H at the focus of a paraboloid and in an electric field of 0.3: a lower bound from the local energy, built term by term

An electron moves at distance r from a nucleus of charge 1 fixed at the origin. An electric field of 0.3 is parallel to z. A hard wall confines it to r − z ≤ 2. E is the ground-state energy. In atomic units
  H = −∇²/2 + V, with V = 3z/10 − 1/r.
A large variational calculation gives E ≈ 0.12467 (computed). The task is to prove a lower bound without a basis set.

The configurations are |z| ≤ r with r − z ≤ 2. The lowest state is unique and has no nodes, so it is a function of r and z. With Δ = ∇²,
  |∇r|² = 1, |∇z|² = 1, ∇r·∇z = z/r, Δr = 2/r, Δz = 0.

The local energy of φ = exp(−S) is
  W = Hφ/φ = V + ΔS/2 − |∇S|²/2.
For any state ψ of this form, integration by parts gives ⟨ψ|H − W|ψ⟩ = ∫|∇ψ − ψ∇φ/φ|²/2 ≥ 0, so E ≥ inf W (Barta's inequality). Here S must be finite inside the region. It may have cusps, but no kink across a surface, which would add a delta function to W. W is concave in the coefficients of S, so optimizing them is a convex problem with one constraint for each configuration, and only a few constraints are active. Adding a multiple of f to S changes W at the rate Δf/2 − ∇S·∇f. It can raise the best bound by at most its coefficient times the sum of these rates, weighted by the active constraints' Lagrange multipliers. Limits are for ε → 0⁺. Where W diverges, the constraint is that its leading coefficient is not negative, and the rates are those of that coefficient. The rates use the printed coefficients. Multipliers and optimized values are only computed. The multipliers add up to 1, apart from those where W diverges, and negligible ones are left out. “Proved” means that W ≥ the bound, with its denominators cleared, was verified rigorously for all configurations by Bernstein subdivision. Proved bounds are rounded down, and the gaps and their percentages come from the bounds and E as printed.

Start with S = αr + βz + γ ln(2 − r + z), for which
  W = (α − 1)/r + 3z/10 − γ/(r(2 − r + z)) − γ/(2 − r + z)² + γz/(r(2 − r + z)²) − (α − γ/(2 − r + z))²/2 − (β + γ/(2 − r + z))²/2 − z(α − γ/(2 − r + z))(β + γ/(2 − r + z))/r.
With γ = −1, β = 0.23 and α = 0.61, E ≥ 0.009 is proved, which leaves a gap of 0.12 to the computed E.
At the optimum, the active constraints are:
  (1) r = 0.96, z = 0.24 (at 76° to +z): multiplier 0.79
  (2) r = 0.6, z = 0.6 (along +z): W = −α²/2 − αβ − β²/2 + 5α/3 − 5γ/6 − 223/150, multiplier 0.21
  (3) r = 1, z = 2ε − 1 (at the wall, along −z): ε²W → −γ²/2 − γ/2, multiplier 0.54
Constraint (2) lies on r = ℓ, z = ℓ for some ℓ, where
  W = (2α − γ − 2)/(2ℓ) − (α + β)²/2 + 3ℓ/10.

Each new term comes from a scan of simple ones, with constants sized from the variational wave function. Every candidate in turn is added, with all the coefficients roughly optimized, and one is picked by how much of the gap it closes, with a penalty for a long Δf. The other candidates shown are sampled afterwards, favouring those that gain, but leaving out any that beat it or nearly tie. Pairs of the candidates shown are tried too, though some may be skipped. A pair is kept only if it looks clearly better than those tried that include the term picked and have no tiny coefficient. The search also tries dropping a term that it added earlier, or changing any constant in it. These tries are reported only when they are adopted.

Round 1. About 45 candidates are tried for a term δf, including these:
  f = z³/r², Δf = 6z/r² − 10z³/r⁴.
  f = z³/(3 + r)³, Δf = 6z/(3 + r)³ − 24z³/(r(3 + r)⁴) + 12z³/(3 + r)⁵.
  f = z/(3 + r)², Δf = 6z/(3 + r)⁴ − 8z/(r(3 + r)³).
  f = ln(5 + r + z), Δf = 10/(r(5 + r + z)²).
With all the coefficients optimized again:
  f | rates at (1), (2), (3) | weighted sum | best δ | bound
  z³/r² | 0.78, −4.2, 0 | −0.27 | no gain (meaning under about 1% of what is left to gain)
  z³/(3 + r)³ | 0.012, −0.0012, 0 | 0.0092 | 0.82 | 0.013
  z/(3 + r)² | 0.0095, −0.12, 0 | −0.018 | −2.9 | 0.033
  ln(5 + r + z) | −0.034, −0.054, 0 | −0.038 | −2.5 | 0.092
Keep ln(5 + r + z), so that S = αr + βz + γ ln(2 − r + z) + δ ln(5 + r + z).
With δ = −2.5, γ = −1, β = 0.665 and α = 1.001, E ≥ 0.09 is proved, which leaves a gap of 0.035.
At the optimum, the active constraints are:
  (1) r = 1.22, z = 0.64 (at 58° to +z): multiplier 0.86
  (2) r = 0.28, z = −0.28 (along −z): multiplier 0.14
  (3) r = 1, z = 2ε − 1 (at the wall, along −z): ε²W → −γ²/2 − γ/2, multiplier 0.69
Constraint (2) lies on r = ℓ, z = −ℓ for some ℓ, where
  W = (5α + δ − 5)/(5ℓ) − 3ℓ/10 − γ/(2ℓ(1 − ℓ)) − γ/(2(1 − ℓ)²) − (α − β − γ/(1 − ℓ))²/2.

Round 2. About 40 candidates are tried for a term ηf, including these:
  f = ln(2 + r + z), Δf = 4/(r(2 + r + z)²).
  f = ln(0.5 + r + z), Δf = 4/(r(1 + 2r + 2z)²).
  f = z/(1 + r), Δf = 2z/(1 + r)³ − 4z/(r(1 + r)²).
  f = (r − z)⁴, Δf = 32(r − z)³/r.
With all the coefficients optimized again:
  f | rates at (1), (2), (3) | weighted sum | best η | bound
  ln(2 + r + z) | −0.26, 1.8, 0 | 0.028 | 0.48 | 0.103
  ln(0.5 + r + z) | −0.53, 7.1, 0 | 0.54 | 0.031 | 0.099
  z/(1 + r) | −0.14, 2.1, 0 | 0.17 | 0.063 | 0.097
  (r − z)⁴ | 1.9, 7.6, 0 | 2.7 | 0.0029 | 0.099
Keep ln(2 + r + z), so that S = αr + βz + γ ln(2 − r + z) + δ ln(5 + r + z) + η ln(2 + r + z).
With η = 0.5, δ = −4.6, γ = −1, β = 0.85 and α = 1.182, E ≥ 0.103 is proved, which leaves a gap of 0.022.
At the optimum, the active constraints are:
  (1) r = 1.53, z = 0.95 (at 52° to +z): multiplier 0.56
  (2) r = 0.51, z = −0.07 (at 98° to +z): multiplier 0.44
  (3) r = 1, z = 2ε − 1 (at the wall, along −z): ε²W → −γ²/2 − γ/2, multiplier 0.7

Round 3. About 40 candidates are tried for a term ζf, including these:
  f = z³/r².
  f = z²/(0.3 + r)², Δf = 2/(0.3 + r)² − 12z²/(r(0.3 + r)³) + 6z²/(0.3 + r)⁴.
  f = z/(2 + r²), Δf = 8r²z/(2 + r²)³ − 10z/(2 + r²)².
  f = r² − z², Δf = 4.
  f = r², Δf = 6. It makes ε²W → −2ζ² at r = 1/ε, z = 1/ε, so ζ = 0.
  f = z²/(0.5 + r²), Δf = 2/(0.5 + r²) − 14z²/(0.5 + r²)² + 8r²z²/(0.5 + r²)³.
  f = ln(3 + r), Δf = 2/(r(3 + r)) − 1/(3 + r)².
With all the coefficients optimized again:
  f | rates at (1), (2), (3) | weighted sum | best ζ | bound
  z³/r² | 0.41, −0.75, 0 | −0.10 | no gain
  z²/(0.3 + r)² | 0.020, 1.3, 0 | 0.58 | 0.0035 | 0.1046
  z/(2 + r²) | −0.080, 0.34, 0 | 0.10 | 0.12 | 0.1108
  r² − z² | −0.600, 0.753, 0 | −0.0047 | no gain
  z²/(0.5 + r²) | −0.000083, 1.2, 0 | 0.53 | 0.0037 | 0.1045
  ln(3 + r) | −0.136, 0.144, 0 | −0.013 | −0.14 | 0.1044
Keep z/(2 + r²), so that S = αr + βz + γ ln(2 − r + z) + δ ln(5 + r + z) + η ln(2 + r + z) + ζz/(2 + r²).
With ζ = 0.12, η = 0.5, δ = −5.14, γ = −1, β = 0.88 and α = 1.282, E ≥ 0.1105 is proved, which leaves a gap of 0.014.
At the optimum, the active constraints are:
  (1) r = 0.72, z = 0.72 (along +z): multiplier 0.35
  (2) r = 0.52, z = −0.22 (at 115° to +z): multiplier 0.35
  (3) r = 2.2, z = 1.2 (at 57° to +z): multiplier 0.3
  (4) r = 1, z = 2ε − 1 (at the wall, along −z): ε²W → −γ²/2 − γ/2, multiplier 0.54

Round 4. About 40 candidates are tried for a term κf, including these:
  f = z², Δf = 2. It makes ε²W → −2κ² at r = 1/ε, z = 1/ε, so κ = 0.
  f = ln(1 + r), Δf = 2/(r(1 + r)) − 1/(1 + r)².
  f = ln(3 + r).
  f = (r − z)⁴.
One more from the sample is left out, because its weighted sum of rates is unreliable.
With all the coefficients optimized again:
  f | rates at (1), (2), (3), (4) | weighted sum | best κ | bound
  ln(1 + r) | 0.12, 0.0040, −0.35, 0 | −0.062 | −0.012 | 0.1114
  ln(3 + r) | 0.099, 0.055, −0.20, 0 | −0.0061 | −0.063 | 0.1112
  (r − z)⁴ | 0, 8.0, 3.0, 0 | 3.7 | 0.0022 | 0.1174
Keep (r − z)⁴, so that S = αr + βz + γ ln(2 − r + z) + δ ln(5 + r + z) + η ln(2 + r + z) + ζz/(2 + r²) + κ(r − z)⁴.
With κ = 0.0022, ζ = 0.1, η = 0.5, δ = −5.04, γ = −0.997, β = 0.865 and α = 1.2675, E ≥ 0.1171 is proved, which leaves a gap of 0.0076.

So far, S = 1.2675r + 0.865z − 0.997 ln(2 − r + z) − 5.04 ln(5 + r + z) + 0.5 ln(2 + r + z) + 0.1z/(2 + r²) + 0.0022(r − z)⁴
gives E ≥ 0.1171. The gap is 6.5% of the first one. Optimized, all the terms give 0.1174, and leaving out one that was added earlier would give:
  without ln(5 + r + z): 0.078
  without ln(2 + r + z): 0.101
  without z/(2 + r²): 0.1105

The search went further. Those steps are left out, as each gained little or was not proved, but they did lead to a better bound. The best one proved is E ≥ 0.1183, which leaves a gap of 0.0064, and comes from
  S = 1.26155r + 0.8816z − 0.9966 ln(2 − r + z) − 5.13 ln(5 + r + z) + 0.54 ln(2 + r + z) + 0.07z/(2 + r²) + 0.002(r − z)⁴ + 0.018(r − z)²/(3 + r).